When does the finite-range well 1/√r first bind in the s wave? Pointwise and averaged bounds

Take H = −∇² − g v(r) (ħ = 1, mass ½) in the continuum in three dimensions, with v(r) = 1/√r for r < 1 and v = 0 beyond. Bound states with ℓ = 0 appear at g = g₁, g₂, …. Write the radial function at zero energy as f, and bound g₁ by iterating from f₀ = 1. Compare the start 1 − r²/3, and the case of ℓ = 1.

Bounds are rounded outwards (lower ones down, upper ones up), and Temple's parameter ρ is rounded down. Errors and gaps come from the printed numbers.

Let h = Gf be the bounded solution of −h″ − 2h′/r = v f on r ≤ 1 with h′(1) = −h(1), which joins on to the radial function 1/r outside. G has a positive kernel and eigenvalues 1/gⱼ, so g₁ lies between the extremes of f/Gf for any positive f (Collatz–Wielandt). Put fₙ₊₁ = Gfₙ.

v f₀ = 1/√r
f₁ = 2/3 − 4r^(3/2)/15
f₀/f₁ has its minimum 1/(2/3) = 3/2 = 1.5 at r = 0, and has its maximum 1/(2/5) = 5/2 = 2.5 at r = 1.
v f₁ = 2/(3√r) − 4r/15
f₂ = 16/45 − 8r^(3/2)/45 + r³/45
f₁/f₂ has its minimum (2/3)/(16/45) = 15/8 = 1.875 at r = 0, and has its maximum (2/5)/(1/5) = 2 at r = 1.
v f₂ = 16/(45√r) − 8r/45 + r^(5/2)/45
f₃ = 74/405 − 64r^(3/2)/675 + 2r³/135 − 4r^(9/2)/4455
f₂/f₃ has its minimum (16/45)/(74/405) = 72/37 ≈ 1.9459 at r = 0, and has its maximum (1/5)/(28/275) = 55/28 ≈ 1.9643 at r = 1.

G is symmetric, so aᵢ₊ⱼ = ∫₀¹ r² v fᵢ fⱼ dr depends only on i + j, and each aₖ/aₖ₊₁ is a Rayleigh quotient above g₁.
a₀ = 2/5 = 0.4
a₁ = 4/15 − 1/15 = 1/5 = 0.2, a₀/a₁ = 2
a₂ = 32/225 − 2/45 + 2/495 = 28/275 ≈ 0.1018182, a₁/a₂ = 55/28 ≈ 1.964286
a₃ = 148/2025 − 16/675 + 4/1485 − 4/31185 = 4/77 ≈ 0.05194805, a₂/a₃ = 49/25 = 1.96
a₄ = 12476/334125 − 74/6075 + 32/22275 − 8/93555 + 4/1590435 = 4338/163625 ≈ 0.02651184, a₃/a₄ = 4250/2169 ≈ 1.959428

Temple's inequality needs a number ρ ≤ g₂. Here Tr G = ∫₀¹ r v dr = 2/3 ≈ 0.66667, so g₁ ≤ a₁/a₂ ≤ 1.965 gives g₂ ≥ 1/(2/3 − 1/1.965) ≥ 6.33. With ρ = 6.33, g₁ ≥ (ρaₖ₊₁ − aₖ)/(ρaₖ₊₂ − aₖ₊₁) if the numerator is positive, and k = 0 gives about 0.866000/0.444509. The row for fₙ gives the extremes of fₙ₋₁/fₙ, and then Temple's lower and Rayleigh's upper bound from the unrounded moments up to a₂ₙ, each pair with its relative gap.

iterate | least ratio | greatest | gap/g₁ | Temple | Rayleigh | gap/g₁
f₁ | 1.50 | 2.50 | 51% | 1.948 | 1.9643 | 0.83%
f₂ | 1.875 | 2.000 | 6.4% | 1.95917 | 1.959429 | 0.013%
f₃ | 1.945 | 1.9643 | 0.99% | 1.9593337 | 1.9593387 | 0.00026%

A validated node count gives 1.95933685 < g₁ < 1.95933686, and g₂ ≈ 13.99. Measured from the middle of that interval, the last step divided the least ratio's error by 5.9 and Rayleigh's by 50. Knowing g₂ ≥ 13.9 would raise Temple's bound at f₂ to 1.9593344, and cut its error from 0.0085% to 0.00013%.

Starting instead from f₀ = 1 − r²/3:
v f₀ = 1/√r − r^(3/2)/3
f₁ = 4/7 − 4r^(3/2)/15 + 4r^(7/2)/189
f₀/f₁ has its minimum 1/(4/7) = 7/4 = 1.75 at r = 0, and has its maximum (2/3)/(44/135) = 45/22 ≈ 2.0455 at r = 1.
v f₁ = 4/(7√r) − 4r/15 + 4r³/189
f₂ = 8/27 − 16r^(3/2)/105 + r³/45 − 2r⁵/2835
f₁/f₂ has its minimum (4/7)/(8/27) = 27/14 ≈ 1.9286 at r = 0, and has its maximum (44/135)/(67/405) = 132/67 ≈ 1.9701 at r = 1.
a₀ = 2/5 − 4/27 + 2/117 = 472/1755 ≈ 0.2689459
a₁ = 8/35 − 1/15 − 8/189 + 52/2835 − 1/1134 = 37/270 ≈ 0.1370370, a₀/a₁ = 944/481 ≈ 1.962578
a₂ = 16/135 − 4/105 − 16/729 + 2/495 + 8/945 − 46/42525 + 4/161595 = 266344/3809025 ≈ 0.06992446, a₁/a₂ = 1043955/532688 ≈ 1.959787
So a₁/a₂ gives g₁ ≤ 1.95979, an error of 0.023% instead of 0.25%, and f₁/f₂ lies between 1.928 and 1.971, a gap of 2.2% instead of 6.4%.

For ℓ = 1, the radial function is r f, −h″ − 4h′/r = v f with h′(1) = −3h(1), and aᵢ₊ⱼ = ∫₀¹ r⁴ v fᵢ fⱼ dr. From f₀ = 1:
v f₀ = 1/√r
f₁ = 2/9 − 4r^(3/2)/27
f₀/f₁ has its minimum 1/(2/9) = 9/2 = 4.5 at r = 0, and has its maximum 1/(2/27) = 27/2 = 13.5 at r = 1.
v f₁ = 2/(9√r) − 4r/27
f₂ = 8/243 − 8r^(3/2)/243 + 2r³/243
f₁/f₂ has its minimum (2/9)/(8/243) = 27/4 = 6.75 at r = 0, and has its maximum (2/27)/(2/243) = 9 at r = 1.
a₀ = 2/9 ≈ 0.2222222
a₁ = 4/81 − 2/81 = 2/81 ≈ 0.02469136, a₀/a₁ = 9
a₂ = 16/2187 − 4/729 + 4/3645 = 32/10935 ≈ 0.002926383, a₁/a₂ = 135/16 = 8.4375
a₃ = 56/59049 − 16/19683 + 8/32805 − 8/295245 = 104/295245 ≈ 0.0003522498, a₂/a₃ = 108/13 ≈ 8.307692
a₄ = 104/885735 − 56/531441 + 32/885735 − 16/2657205 + 8/18600435 = 88/2066715 ≈ 0.00004257965, a₃/a₄ = 91/11 ≈ 8.272727
Tr G² = 4/243 ≈ 0.016461 and g₁ ≤ a₁/a₂ ≤ 8.438 allow ρ = 20.3. Temple's quotient at f₂ is about 0.00422429/0.000512117, so the moments give 8.2486 ≤ g₁ ≤ 8.273, while f₁/f₂ lies between 6.75 and 9.00. These gaps are 0.30% and 27% of the node count's g₁ ≈ 8.259.